Quantum Max Cut on a triangulated polyhedron with 11 vertices

On 11 qubits, hᵢⱼ = (1 − SWAPᵢⱼ)/2 projects on a singlet. Bound the top eigenvalue λ of Σ hᵢⱼ over the 27 edges 1–2, 1–4, 1–6, 2–3, 2–4, 2–6, 2–7, 2–11, 3–4, 3–9, 3–11, 4–5, 4–6, 4–9, 5–6, 5–8, 5–9, 6–7, 6–8, 7–8, 7–11, 8–9, 8–10, 8–11, 9–10, 9–11, 10–11.

Bounds are rounded outwards (lower ones down, upper ones up). Percentages come from the printed bounds, and the share of λ that the matching achieves is rounded down.

Any state's score bounds λ from below. A maximum cut, {1,3,5,6,7,10,11} | {2,4,8,9}, misses 1–6, 2–4, 3–11, 4–9, 5–6, 6–7, 7–11, 8–9, 10–11, and scores 18/2 as a product state. Singlets on the matching 2–11, 3–9, 4–5, 6–7, 8–10 leave 1/4 on the other edges, and score 5 + 22/4 = 10.5.

From above, a star of d edges has Σh ≤ (d+1)/2, so the positive parts of 2⟨h⟩ − 1 form a fractional matching. Its dual, yᵢ + yⱼ ≥ 1 with y = 1/2 on every vertex, gives λ ≤ (27 + 5.5)/2 = 16.25.

Squares of Hermitian operators are nonnegative, and expand by h² = h and {hᵢⱼ, hᵢₖ} = (hᵢⱼ + hᵢₖ − hⱼₖ)/2. Images are under the 12 symmetries generated by (3 7)(4 6)(8 9), (2 4)(5 7)(9 11) and (1 10)(2 9)(4 11)(5 7)(6 8).
  (5 − 3(h₁,₂ + h₁,₄ + h₁,₆))² = 25 − 12(h₁,₂ + h₁,₄ + h₁,₆) − 4.5(h₂,₄ + h₂,₆ + h₄,₆), weight 3, 2 images
  (7 − 3(h₁,₂ + h₂,₄ + h₂,₆) − 2(h₂,₃ + h₂,₇ + h₂,₁₁))² ≤ 49 − 15(h₁,₂ + h₂,₄ + h₂,₆) − 11(h₂,₃ + h₂,₇ + h₂,₁₁) − 4.5(h₁,₄ + h₁,₆ + h₄,₆) − 3(h₃,₄ + h₆,₇) − 2(h₃,₁₁ + h₇,₁₁) (non-edges dropped), weight 1, 6 images
  (2 − (h₂,₃ + h₃,₄ + h₃,₉ + h₃,₁₁))² = 4 − 1.5(h₂,₃ + h₃,₄ + h₃,₉ + h₃,₁₁) − 0.5(h₂,₄ + h₂,₉ + h₂,₁₁ + h₄,₉ + h₄,₁₁ + h₉,₁₁), weight 26, 3 images
  (3 − 2(h₂,₃ + h₂,₁₁ + h₃,₁₁))² = 9 − 6(h₂,₃ + h₂,₁₁ + h₃,₁₁), weight 1, 6 images
The weighted sum is ≥ 0, with constant 2×3×25 + 6×49 + 3×26×4 + 6×9 = 810. Dropping non-edges, each coefficient of −h should reach 61:
  1–2, 1–4, 1–6, 8–10, 9–10, 10–11: 3×12 + 15 + 2×4.5 = 60, short by 1 each
  12 edges like 2–3: 11 + 3 + 2 + 26×1.5 + 6 = 61
  2–4, 2–6, 4–6, 8–9, 8–11, 9–11: 3×4.5 + 2×15 + 4.5 + 26×0.5 = 61
  2–11, 4–9, 6–8: 2×11 + 2×26×0.5 + 2×6 = 60, short by 1 each
Since h ≤ 1, λ ≤ (810 + 9)/61 < 13.4263.

Diagonalization certifies 11.9277 ≤ λ ≤ 11.9278. Measured from the lower end, the stars are 36% off and these squares 13%. At level k of a hierarchy, a semidefinite program finds the best sum of squares of degree-k polynomials in Paulis or swaps:
  Pauli level 1 (10 moments): λ ≤ 15.3001, 28% off
  swap level 1 (116 moments): λ ≤ 12.3618, 3.6% off
  Pauli level 2 (116 moments, 0.1 s): λ ≤ 12.2459, 2.7% off

Uncertified ⟨h⟩ at swap level 1 (in brackets, one of several top eigenstates, symmetrized), for one edge of each symmetry class: 0.58 (0.52) on 1–2, 0.53 (0.50) on 2–3, 0.24 (0.29) on 2–4, 0.35 (0.36) on 2–11. The relaxation puts 17.738 on the 55 pairs within {1…11}, where a total spin ≥ 1/2 allows (11 − 1)(11 + 3)/8 = 17.5. That constraint alone gives 12.3333, closing 7% of the gap.

Total spin 11/2 scores 0. For each lower total spin S, the top eigenvalue, and its bound from swap level 1 with ⟨hS²⟩ = S(S+1)⟨h⟩ imposed:
  S = 9/2, irrep [10,1], dimension 11 − 1 = 10: 4; bound 4.089
  S = 7/2, irrep [9,2], dimension 55 − 11 = 44: 7.372; bound 7.531
  S = 5/2, irrep [8,3], dimension 165 − 55 = 110: 9.970; bound 10.125
  S = 3/2, irrep [7,4], dimension 330 − 165 = 165: 11.254; bound 11.702
  S = 1/2, irrep [6,5], dimension 462 − 330 = 132: 11.928; bound 12.334
Only S = 1/2 has a bound reaching λ.

By the printed squares alone, the matching achieves 10.5/13.4263 ≥ 78.2% of λ.